HeH²⁺ in a hard spheroid

Let r₁ and r₂ be the distances from z = −0.5 and z = 0.5 on the axis. An electron is kept to r₁ + r₂ < 1.5, with ψ = 0 on the boundary and H = −½∇² − 1/r₁ − 2/r₂, in atomic units. Enclose E, the lowest level with L_z = 2, in the 3D continuum.

Bounds are rounded outwards (lower ones down, upper ones up), as are the least and greatest ratios before they are added. Gaps come from the printed numbers.

Removing the wall and merging the charges gives E ≥ −1/2.

With ξ, η = (r₁ ± r₂) and ψ = (x + iy)² f(ξ)g(η), 2r₁r₂(H − ε)ψ/ψ = α(ξ) + β(η), where
  αf = (1 − ξ²)f″ − 6ξf′ − (½εξ² + 3ξ)f,
  βg = (η² − 1)g″ + 6ηg′ + (½εη² − η)g.
For positive f and g that vanish at the wall, min α + min β ≥ 0 proves E ≥ ε, and max α + max β ≤ 0 proves E ≤ ε, since (H − ε)ψ/ψ then has one sign (Barta). Put ξ = 1 + ½t in f and η = 1 − 2t in g, with derivatives in t from now on. When a quotient's numerator and denominator are expanded in t^j(1 − t)^(n − j), it is a weighted mean of the ratios of their coefficients.

At ε = 41:
  αf = −(4t + t²)f″ − (12 + 6t)f′ − (23.5 + 22t + 5.125t²)f, and a finite α needs f″(1) = −(18/5)f′(1),
  f = (1 − t)(19 − 19t + 5t²) = 19 − 38t + 24t² − 5t³,
  α = (9.5 − 55.5t + 83.125t² − 12.625t³ − 25.625t⁴)/(19 − 19t + 5t²),
  with ratios 9.5/19 ≈ 0.500, −17.5/57 ≈ −0.307, −26.375/62 ≈ −0.425, 25.125/29 ≈ 0.866, −1.125/5 ≈ −0.225.
  βg = −(t − t²)g″ − (3 − 6t)g′ + (19.5 − 80t + 82t²)g,
  g = 1 + 6t + 6t² − 15t³ − 8t⁴ + 8t⁵ + 8t⁶ − 5t⁷,
  β = (1.5 + 25t + 28t² − 448.5t³ + 968t⁴ − 418t⁵ − 297t⁶ − 501.5t⁷ + 1056t⁸ − 410t⁹)/(1 + 6t + 6t² − 15t³ − 8t⁴ + 8t⁵ + 8t⁶ − 5t⁷),
  with ratios 1.5/1 ≈ 1.500, 38.5/15 ≈ 2.567, 282/90 ≈ 3.133, 573.5/279 ≈ 2.056, 454/490 ≈ 0.927, 613.5/499 ≈ 1.229, 1247/290 ≈ 4.300, 394/92 ≈ 4.283, 48.5/15 ≈ 3.233, 3.5/1 ≈ 3.500.
Since −0.43 + 0.92 > 0, E ≥ 41.

At ε = 48:
  αf = −(4t + t²)f″ − (12 + 6t)f′ − (27 + 25.5t + 6t²)f,
  f = (1 − t)(35 − 28t − 3t² + 8t³ − 2t⁴) = 35 − 63t + 25t² + 11t³ − 10t⁴ + 2t⁵,
  α = (−189 + 197.5t − 91t² + 48.5t³ − 32t⁴ + 3t⁵ + 12t⁶)/(35 − 28t − 3t² + 8t³ − 2t⁴),
  with ratios −189/35 ≈ −5.400, −936.5/182 ≈ −5.146, −1938.5/382 ≈ −5.075, −2120.5/416 ≈ −5.097, −1292.5/249 ≈ −5.191, −426/78 ≈ −5.462, −51/10 ≈ −5.100.
  βg = −(t − t²)g″ − (3 − 6t)g′ + (23 − 94t + 96t²)g,
  g = 1 + 7t + 11t² − 18t³ − 36t⁴ + 54t⁵ − 18t⁶,
  β = (2 + 21t + 115t² − 344t³ − 1266t⁴ + 6462t⁵ − 10134t⁶ + 6876t⁷ − 1728t⁸)/(1 + 7t + 11t² − 18t³ − 36t⁴ + 54t⁵ − 18t⁶),
  with ratios 2/1 ≈ 2.000, 37/15 ≈ 2.467, 318/88 ≈ 3.614, 899/251 ≈ 3.582, −386/354 ≈ −1.090, 1105/251 ≈ 4.402, 438/88 ≈ 4.977, 63/15 ≈ 4.200, 4/1 ≈ 4.000.
Since −5.07 + 4.98 < 0, E ≤ 48.

Polynomials fitted to flatten α and β do better, and are checked exactly. Numerical solutions guide the fits and each ε. The ranges are taken at ε ≈ E, and gaps are relative to the rise 44.9 above the free level for charge 3.
degree | range of α | range of β | lower | upper | relative gap | seconds
2 | 32 | 7.6 | 30 | 93 | 1.4 | 0.2
3 | 1.4 | 6.9 | 39 | 64 | 0.56 | 0.2
4 | 0.74 | 1.3 | 43.0 | 46.4 | 0.076 | 0.2
6 | 0.0049 | 0.12 | 44.28 | 44.48 | 0.0045 | 0.1
8 | 1.9e-5 | 0.0075 | 44.374 | 44.386 | 2.7e-4 | 0.2
11 | 2.2e-9 | 1.6e-4 | 44.38006 | 44.38031 | 5.6e-6 | 0.2
15 | 3.9e-13 | 8.7e-8 | 44.38018376 | 44.38018390 | 3.1e-9 | 0.2
α and β approach the separation constants −2.487 and 2.487 (uncertified).

Varying the wall's ξ:
wall's ξ | lower | upper
1.35 | 68.49961 | 68.49962
1.5 | 44.38018 | 44.38019
1.7 | 28.50436 | 28.50437
1.9 | 19.92455 | 19.92456